An electron in a tetragonal nanocrystal with 22 facets

In nm, the crystal is cut out by z ≤ 4, x + y ≤ 4, x + z ≤ 5 and x + y + z ≤ 6, with their images under all sign changes and the exchange of x and y. Bound the lowest eigenvalue λ of the continuum −∇² with hard walls, and the confinement energy 38.1λ/m meV for an effective mass of m = 0.04 electron masses.

Bounds are rounded outwards (lower ones down, upper ones up). Gaps, percentages and energies in meV come from the printed bounds.

facet | copies | corners | area | distance from (0, 0, 0) | copies×area/distance
z = 4 | 2 | (−1, −1, 4), (1, −1, 4), (1, 1, 4), (−1, 1, 4) | 4 | 4 | 2
x + y = 4 | 4 | (4, 0, −1), (3, 1, −2), (1, 3, −2), (0, 4, −1), (0, 4, 1), (1, 3, 2), (3, 1, 2), (4, 0, 1) | 14√2 | 2√2 | 28
x + z = 5 | 8 | (3, −1, 2), (4, 0, 1), (3, 1, 2), (1, 1, 4), (1, −1, 4) | 5√2 | 5√2/2 | 16
x + y + z = 6 | 8 | (3, 1, 2), (1, 3, 2), (1, 1, 4) | 2√3 | 2√3 | 8

The volume is 32/3 + 224/3 + 200/3 + 32 = 184, and a ball of that volume has a lower level (Faber–Krahn), so λ ≥ 0.7927. A trial state that is constant on scaled copies of the surface gives λ ≤ π²Σ(area/distance)/(3×volume) ≈ π²×54.000/(3×184.00), at most 0.9656.

The section at height z or −z has the area S = 32 for 0 ≤ z ≤ 1, 28 + 8z − 4z² for 1 ≤ z ≤ 2 and 68 − 24z + 2z² for 2 ≤ z ≤ 4. By Faber–Krahn in the plane it costs at least V = (2.4048255…)²π/S, so the lowest level of −f″ + Vf is a lower bound. With each slab's least V, integrate −f″ + Vf = 0.77f downwards from f(4) = 0:

down to z | largest S | V ≥ | −f′/f
3.75 | 6.125 | 2.96 | 4.18
3.5 | 8.500 | 2.13 | 2.24
3.25 | 11.13 | 1.63 | 1.58
3 | 14.00 | 1.29 | 1.23
2.75 | 17.13 | 1.06 | 0.996
2.5 | 20.50 | 0.886 | 0.821
2.25 | 24.125 | 0.753 | 0.678
2 | 28.00 | 0.648 | 0.553
1.75 | 29.75 | 0.610 | 0.451
1.5 | 31.00 | 0.586 | 0.363
1.25 | 31.75 | 0.572 | 0.287
1 | 32.00 | 0.567 | 0.221
0.75 | 32.00 | 0.567 | 0.161
0.5 | 32.00 | 0.567 | 0.105
0.25 | 32.00 | 0.567 | 0.053
0 | 32.00 | 0.567 | 0.0021

With no node and f still growing at the middle, λ ≥ 0.77. Among states even under x → −x, y → −y and z → −z, Liu's Crouzeix–Raviart bound (11524 faces) puts the first two levels above 0.810 and 2.12. Given the second, Lehmann–Goerisch turns each Ritz upper bound into a lower one, here with polynomials on 92 tetrahedra:

degree | functions | lower | upper | gap/upper | time
2 | 127 | 0.844 | 0.863 | 2.2% | 30 ms
3 | 422 | 0.85141 | 0.85240 | 0.12% | 60 ms
4 | 994 | 0.85175 | 0.85201 | 0.031% | 0.1 s
6 | 3337 | 0.851862 | 0.851904 | 0.0049% | 0.6 s

With 0.851862 ≤ λ ≤ 0.851904, the energy is 811.398 to 811.439 meV, of which Faber–Krahn proves 93% and the slices 90%. The lowest level that is odd under x → −x lies in [1.83856, 1.83931], by the same method, so it is 939.78 to 940.55 meV higher. The lowest level that is odd under z → −z lies in [1.50381, 1.50472], by the same method, so it is 620.94 to 621.85 meV higher.